Weighted cluster bounds for the t–J–V model on the stub chain at n = 5/6

Spin-½ electrons move on an infinite one-dimensional lattice with sites A, B and C in each cell, and the operators c are projected so that no site is doubly occupied. Each cell's bonds, with the far end's cell offset in brackets, are of two types:
  α (backbone): A–B, B–A(1), with t = 1, J = 0.3
  β (stubs): A–C, with t = 1.5, J = 0.68
Coordination numbers are 3 for A, 2 for B, and 1 for C.

  H = Σ_bonds [−t T_ij + V n_i n_j + J(S_i·S_j − (1/4) n_i n_j)],

with T_ij = Σ_σ (c†_iσ c_jσ + h.c.), n_i = n_i↑ + n_i↓ and S_i the spin at i. Here V = 3. There are n = 5/6 electrons per site, or 5/2 per cell, and e is the ground-state energy per site. How well do clusters of 2 to 10 sites bound e from below?

Bounds are rounded outwards (lower ones down, upper ones up), and levels are rounded down unless marked “about”. Unless stated otherwise, gaps and percentages come from the printed numbers.

Single bonds. Sharing each site's terms equally among its bonds writes H − μ Σ n_i, with μ = 9.5, as a sum of two-site operators h.
  α, 2 per cell (1 = A, 2 = B): h = −T_12 + 0.3 S_1·S_2 + 2.925 n_1 n_2 − (19/6) n_1 − 4.75 n_2. With N = 0 to 2 electrons the lowest levels are 0, −95/24 − (1/24)√937 ≥ −5.2338 and −313/60.
  β, 1 per cell (1 = A, 2 = C): h = −1.5 T_12 + 0.68 S_1·S_2 + 2.83 n_1 n_2 − (19/6) n_1 − 9.5 n_2. The levels are 0, −19/3 − (1/6)√442 ≥ −9.8373 and −776/75.
A cell has ⟨Σ n_i⟩ = 2.5, so e ≥ [2 × (−5.2338) − 10.3467 + 9.5 × 2.5]/3 ≥ 0.9785.

Upper bounds come from trial states. Uncorrelated sites, filled at random, have energy 217/108. A Fermi sea with one fixed spin direction on each site in a doubled cell (a net spin of 0.25 per site, densities that differ by up to 0.85 on equivalent sites) gives e ≤ 1.25473. Matrix-product states of bond dimension 16, 40 and 100 give e ≤ 1.16298, 1.16273 and 1.16270. A gap is the distance from a lower bound to 1.16270, relative to the energy 217/108 − 1.16270 ≈ 0.84656 gained over the uncorrelated sites.

Anderson's clusters. Averaging a ground state over the lattice's symmetries keeps its energy and gives equivalent terms equal means. So if a cluster operator h has the same total coefficient, for each type of term, as one cell of H − μ Σ n_i, then 3e − 2.5μ = ⟨h⟩, which is at least the lowest level λ of h over all sectors of particle number and Sᶻ. Each bound has its own best μ, and a cluster's means refer to a mixture of the lowest states of h with the right density. The table gives the lower bound on e when each total is shared equally, and when the shares are optimized. Sites are named by position, so B1 is site B of cell 1.
row | sites | shape | bonds | largest sector | equal weights | optimized | gap | seconds
(a) | A0 B0 C0 | path | 1α 1β | 6 | 1.10558 | 1.10558 | 6.7% | <0.1
(b) | B0 A1 B1 C1 | star | 2α 1β | 12 | 1.13216 | 1.13216 | 3.6% | <0.1
(c) | A0 B0 C0 A1 C1 | path | 2α 2β | 30 | 1.11017 | 1.11017 | 6.2% | <0.1
(d) | A0 B0 A1 B1 C1 | tree | 3α 1β | 30 | 0.45436 | 1.13573 | 3.2% | 0.1
(e) | A0 B0 C0 A1 B1 C1 | tree | 3α 2β | 90 | 0.84996 | 1.13574 | 3.2% | 0.2
(f) | A0 B0 A1 B1 C1 A2 | tree | 4α 1β | 90 | 0.47832 | 1.15298 | 1.1% | 0.2
(g) | B0 A1 B1 C1 A2 B2 C2 | tree | 4α 2β | 210 | 1.04321 | 1.14236 | 2.4% | 0.3
(h) | A0 B0 C0 A1 B1 C1 A2 C2 | tree | 4α 3β | 560 | 0.96454 | 1.15387 | 1.0% | 0.7
(i) | A0 B0 A1 B1 C1 A2 B2 C2 | tree | 5α 2β | 560 | 0.78452 | 1.15568 | 0.83% | 1
(j) | A0 B0 C0 A1 B1 C1 A2 B2 C2 | tree | 5α 3β | 1680 | 0.98656 | 1.15611 | 0.78% | 4
(k) | A0 B0 A1 B1 C1 A2 B2 C2 A3 | tree | 6α 2β | 1680 | 0.48031 | 1.15775 | 0.58% | 2
(l) | B0 A1 B1 C1 A2 B2 C2 A3 B3 C3 | tree | 6α 3β | 4200 | 1.08375 | 1.15731 | 0.64% | 8
With equal weights (c), (d), (e), (f), (g), (h), (i), (j), (k) and (l) each lose to some smaller cluster. Optimized, (d) with 5 sites beats every equal-weight row.

Number the sites as listed, from 1. Row (d) has bonds α 12 23 34, β 35. Its optimized weights, at μ = 9.37, round to
  h = −0.48 T_12 − 0.78 T_23 − 0.74 T_34 − 1.5 T_35 + 0.01 S_1·S_2 + 0.29 S_2·S_3 + 0.3 S_3·S_4 + 0.68 S_3·S_5 + 3.16 n_1 n_2 + 0.6 n_2 n_3 + 2.09 n_3 n_4 + 2.83 n_3 n_5 − 3.38 n_1 − 5.99 n_3 − 6.19 n_2 − 3.18 n_4 − 9.37 n_5.
With 0, 1, 2, … electrons the lowest levels are about 0.00, −9.97, −16.34, −19.78, −20.018, −20.017. The proved minimum gives e ≥ [−20.01797 + 9.37 × 2.5]/3 ≥ 1.13567. A separate certificate, not shown, has less rounded coefficients, and its own minimum over all particle numbers gives 1.13573.

Row (f) has bonds α 12 23 34 46, β 35. Its optimized weights, at μ = 8.997, round to
  h = −0.765(T_12 + T_46)/2 − 1.235(T_23 + T_34)/2 − 1.5 T_35 + 0.001(S_1·S_2 + S_4·S_6)/2 + 0.599(S_2·S_3 + S_3·S_4)/2 + 0.68 S_3·S_5 + 3.175(n_1 n_2 + n_4 n_6)/2 + 2.675(n_2 n_3 + n_3 n_4)/2 + 2.83 n_3 n_5 − 3.354(n_1 + n_6)/2 − 5.643 n_3 − 8.997(n_2 + n_4)/2 − 8.997 n_5.
The levels are about 0.00, −9.59, −14.36, −18.68, −19.033, −19.034, −18.90. The proved minimum gives e ≥ [−19.03363 + 8.997 × 2.5]/3 ≥ 1.15295. A separate certificate with less rounded coefficients gives 1.15298.

Row (k) has bonds α 12 23 34 46 67 79, β 35 68. In its certificate, at μ = 8.93, h is the sum over rows of the coefficient times the average of the operators.
operators | equal share | mean at equal shares (uncertified) | optimized coefficient, rounded
T_ij on α bonds, total −2:
  T_12, T_79 | 1/3 | 0.004 | −0.35
  T_23, T_67 | 1/3 | 0.23 | −0.61
  T_34, T_46 | 1/3 | 0.19 | −1.04
S_i·S_j on α bonds, total 0.6:
  S_1·S_2, S_7·S_9 | 1/3 | −0.74 | 0
  S_2·S_3, S_6·S_7 | 1/3 | −0.003 | 0.31
  S_3·S_4, S_4·S_6 | 1/3 | −0.01 | 0.29
n_i n_j on α bonds, total 5.85:
  n_1 n_2, n_7 n_9 | 1/3 | 0.99 | 1.21
  n_2 n_3, n_6 n_7 | 1/3 | 0.05 | 1.3
  n_3 n_4, n_4 n_6 | 1/3 | 0.06 | 3.34
n_i on A, total −8.93:
  n_1, n_9 | 1/2 | 1.00 | −1.28
  n_3, n_6 | 1/2 | 0.07 | −7.65
n_i on B, total −8.93:
  n_2, n_7 | 2/3 | 0.99 | −3.98
  n_4 | 1/3 | 0.98 | −4.95
The terms that leave no choice add −1.5(T_35 + T_68)/2 + 0.68(S_3·S_5 + S_6·S_8)/2 + 2.83(n_3 n_5 + n_6 n_8)/2 − 8.93(n_5 + n_8)/2.
The levels are about 0.00, −5.46, −10.27, −14.54, −16.57, −18.56, −18.835, −18.852, −18.851, −18.69. The proved minimum gives e ≥ [−18.85209 + 8.93 × 2.5]/3 ≥ 1.15763. A separate certificate with less rounded coefficients gives 1.15775. Equal weights let ⟨n_1 n_2⟩ exceed ⟨n_2 n_3⟩ by 0.94, and the optimum brings both to about 0.52.

Reweighting (k) gains 0.67744, or 99.3% of its gap at equal weights. By the unrounded bounds of separate runs, reweighting only n_i gives 97% of that gain, only n_i n_j gives 97%, only T_ij gives 7% and only S_i·S_j gives 7%. Reweighting all but n_i gives over 99%, all but n_i n_j gives over 99%, all but T_ij gives 99% and all but S_i·S_j gives 98%.

The gap 0.00495 of (k) splits among the terms of H by the difference of their uncertified means:
term | coefficient per site | mean in the bound | in the best trial state | part of the gap
T_ij on α bonds | −2/3 | 0.33001 | 0.32043 | 0.00639
T_ij on β bonds | −0.5 | 0.17544 | 0.17432 | 0.00056
S_i·S_j on α bonds | 0.2 | −0.09114 | −0.10529 | −0.00283
n_i n_j on α bonds | 1.95 | 0.52109 | 0.52104 | −0.00010
S_i·S_j on β bonds | 17/75 | −0.38607 | −0.37084 | 0.00345
n_i n_j on β bonds | 283/300 | 0.58843 | 0.58576 | −0.00252

Result: 1.15775 ≤ e ≤ 1.16270, a gap of 0.58%. The lower bound comes from the separate certificate for row (k). The best mean-field energy found, 1.25473, is too high by 0.09203 to 0.09698.